Sturm sequences for a biaxial spin 8 in a field

A spin 8 has H = D(Sᶻ)² + bSᶻ + g[(S⁺)² + (S⁻)²]/2, in the sector of even Sᶻ. Enclose the two lowest levels E₀ and E₁ for
  (a) D = 2, b = −1, g = 2
  (b) D = −1, b = −1, g = 1
  (c) D = 1, b = 2, g = 1
  (d) D = 1, b = 2, g = 3

Bounds are rounded outwards (lower ones down, upper ones up), and square roots are rounded up. Percentages come from the rounded numbers as printed, and are rounded up.

(a) In the states with Sᶻ = 2k − 8, for k = 0 to 8, H is tridiagonal, and the squared element from k to k + 1 is cₖ = g²(k + 1)(2k + 1)(8 − k)(15 − 2k). The diagonal is d = (136, 78, 36, 10, 0, 6, 28, 66, 120), and c = (480, 2184, 3960, 5040, 5040, 3960, 2184, 480). With √c ≤ (22, 46.8, 63, 71, 71, 63, 46.8, 22), Gershgorin gives E₀ ≥ −142. Gaussian elimination writes H − E as a sum of squares, weighted by the pivots q₀ = d₀ − E and qₖ₊₁ = dₖ₊₁ − E − cₖ/qₖ. By Sylvester's law of inertia, as many are negative as there are levels below E. They are exact fractions, shown rounded:
E | pivots (rounded) | levels below E
−113 | 249.00, 189.07, 137.45, 94.19, 59.49, 34.28, 25.48, 93.30, 227.86 | 0
−112 | 248.00, 188.06, 136.39, 92.96, 57.79, 30.78, 11.35, −14.39, 265.36 | 1
−53 | 189.00, 128.46, 72.00, 8.00, −577.08, 67.73, 22.54, 22.09, 151.27 | 1
−52 | 188.00, 127.45, 70.86, 6.12, −771.82, 64.53, 18.63, 0.79, −435.50 | 2
So −113 < E₀ < −112 and −53 < E₁ < −52. E₁ − E₀ is 60 to within 1.7%.

(b) The diagonal is d = (−56, −30, −12, −2, 0, −6, −20, −42, −72), and c = (120, 546, 990, 1260, 1260, 990, 546, 120). With √c ≤ (11, 23.4, 31.5, 35.5, 35.5, 31.5, 23.4, 11), Gershgorin gives E₀ ≥ −83.
E | pivots (rounded) | levels below E
−77.7 | 21.70, 42.17, 52.75, 56.93, 55.57, 49.03, 37.51, 21.14, 0.02 | 0
−77.6 | 21.60, 42.04, 52.61, 56.78, 55.41, 48.86, 37.34, 20.98, −0.12 | 1
−67.9 | 11.90, 27.82, 36.27, 38.61, 35.26, 26.17, 10.07, −28.34, 0.13 | 1
−67.8 | 11.80, 27.63, 36.04, 38.33, 34.93, 25.73, 9.32, −32.81, −0.54 | 2
So −77.7 < E₀ < −77.6 and −67.9 < E₁ < −67.8. E₁ − E₀ is 9.8 to within 1.1%.

(c) The diagonal is d = (48, 24, 8, 0, 0, 8, 24, 48, 80), and c = (120, 546, 990, 1260, 1260, 990, 546, 120). With √c ≤ (11, 23.4, 31.5, 35.5, 35.5, 31.5, 23.4, 11), Gershgorin gives E₀ ≥ −71.
E | pivots (rounded) | levels below E
−57 | 105.00, 79.86, 58.16, 39.98, 25.48, 15.56, 17.36, 73.55, 135.37 | 0
−56 | 104.00, 78.85, 57.08, 38.65, 23.40, 10.16, −17.42, 135.34, 135.11 | 1
−27 | 75.00, 49.40, 23.95, −14.34, 114.86, 24.03, 9.80, 19.30, 100.78 | 1
−26 | 74.00, 48.38, 22.71, −17.59, 97.65, 21.10, 3.07, −103.66, 107.16 | 2
So −57 < E₀ < −56 and −27 < E₁ < −26. E₁ − E₀ is 30 to within 3.4%.

(d) The diagonal is d = (48, 24, 8, 0, 0, 8, 24, 48, 80), and c = (1080, 4914, 8910, 11340, 11340, 8910, 4914, 1080). With √c ≤ (32.9, 70.1, 94.4, 106.5, 106.5, 94.4, 70.1, 32.9), Gershgorin gives E₀ ≥ −213.
E | pivots (rounded) | levels below E
−178 | 226.00, 197.22, 161.08, 122.69, 85.57, 53.48, 35.39, 87.13, 245.60 | 0
−177 | 225.00, 196.20, 159.95, 121.30, 83.51, 49.21, 19.93, −21.54, 307.15 | 1
−104 | 152.00, 120.89, 71.35, −20.87, 647.31, 94.48, 33.70, 6.17, 8.83 | 1
−103 | 151.00, 119.85, 70.00, −24.29, 569.87, 91.10, 29.20, −17.31, 245.39 | 2
So −178 < E₀ < −177 and −104 < E₁ < −103. E₁ − E₀ is 74 to within 1.4%.